Anticommutation bounds for the Kitaev–Ising model on an 11-site fragment of the square lattice

With Pauli matrices X, Y, Z on 11 sites, H is the sum of
−ZᵢZⱼ − 3XᵢXⱼ on i–j = 1–4, 3–6, 8–9, 10–11
−ZᵢZⱼ − 3YᵢYⱼ on i–j = 1–2, 4–5, 7–8
−4ZᵢZⱼ on i–j = 2–5, 3–4, 6–9, 7–10, 8–11
Bound its lowest eigenvalue E₀.

Bounds, including those on the stars' eigenvalues, are rounded outwards (lower ones down, upper ones up). Percentages come from the printed bounds.

The 19 terms alone give E₀ ≥ −7×1 − 7×3 − 5×4 = −48. If strings P anticommute in pairs, (Σ cP)² = Σ c². Split H into such groups, and add up their minima:
  −3X₁X₄ − 3Y₄Y₅ − 4Z₃Z₄ ≥ −√34
  −3X₃X₆ − 4Z₆Z₉ ≥ −5
  −3X₈X₉ − 3Y₇Y₈ − 4Z₈Z₁₁ ≥ −√34
  −3X₁₀X₁₁ − 4Z₇Z₁₀ ≥ −5
  −3Y₁Y₂ − 4Z₂Z₅ ≥ −5
  the 7 terms left, one by one, ≥ −7
So E₀ ≥ −7×1 − 2×√34 − 3×5 ≥ −33.662.

Or split H into stars, each with half of each of one site's bonds. Their lowest eigenvalues are at least −2.68 for {1}, −3.001 for {2,3,5,6,7,9,10,11} and −3.779 for {4,8}, so E₀ ≥ −34.246.

From above, take a stabilizer state with Z₁Z₄ = Z₃Z₆ = Z₈Z₉ = Z₁₀Z₁₁ = Z₁Z₂ = Z₄Z₅ = Z₇Z₈ = Z₃Z₄ = Z₆Z₉ = Z₇Z₁₀ = +1. Then Z₂Z₅ = Z₁Z₄·Z₁Z₂·Z₄Z₅ = +1 and Z₈Z₁₁ = Z₁₀Z₁₁·Z₇Z₈·Z₇Z₁₀ = +1. The other 7 terms average 0, as each anticommutes with one of these (X₁X₄ with Z₁Z₂, X₃X₆ with Z₃Z₄, X₈X₉ with Z₇Z₈, X₁₀X₁₁ with Z₇Z₁₀, Y₁Y₂ with Z₁Z₄, Y₄Y₅ with Z₁Z₄, Y₇Y₈ with Z₈Z₉). So E₀ ≤ −5×4 − 7×1 = −27.

A Lanczos vector on 2048 states certifies E₀ ≤ −31.58038. Relative to that upper bound, the groups are 6.6% off, the stars 8.4% and the stabilizer state 15%. A moment bound minimizes ⟨H⟩ requiring only ⟨O†O⟩ ≥ 0, for O in the span of 1 and:
  the 33 single Paulis (77 moments after symmetry): no gain over −48
  the 19 terms, knowing only which anticommute (Lovász): E₀ ≥ −33.019, 4.6% off
  the terms, with their true products (163 moments): E₀ ≥ −33.013, 4.5% off
  + all strings on a site or bond (464 moments, 0.1 s): E₀ ≥ −32.150, 1.8% off
  + products of touching terms (822 moments, 0.4 s): E₀ ≥ −31.672, 0.29% off
  + products of any two terms (2834 moments, 11 s): E₀ ≥ −31.5809, 0.0016% off

Uncertified means of each type of term:
term | Lovász | last relaxation | a ground state
ZZ on 1–4, 3–6, 8–9, … | 0.933 | 0.873 | 0.873
XX | 0.516 | 0.427 | 0.426
ZZ on 1–2, 4–5, 7–8 | 0.906 | 0.896 | 0.897
YY | 0.511 | 0.478 | 0.477
ZZ on 2–5, 3–4, 6–9, … | 0.789 | 0.799 | 0.799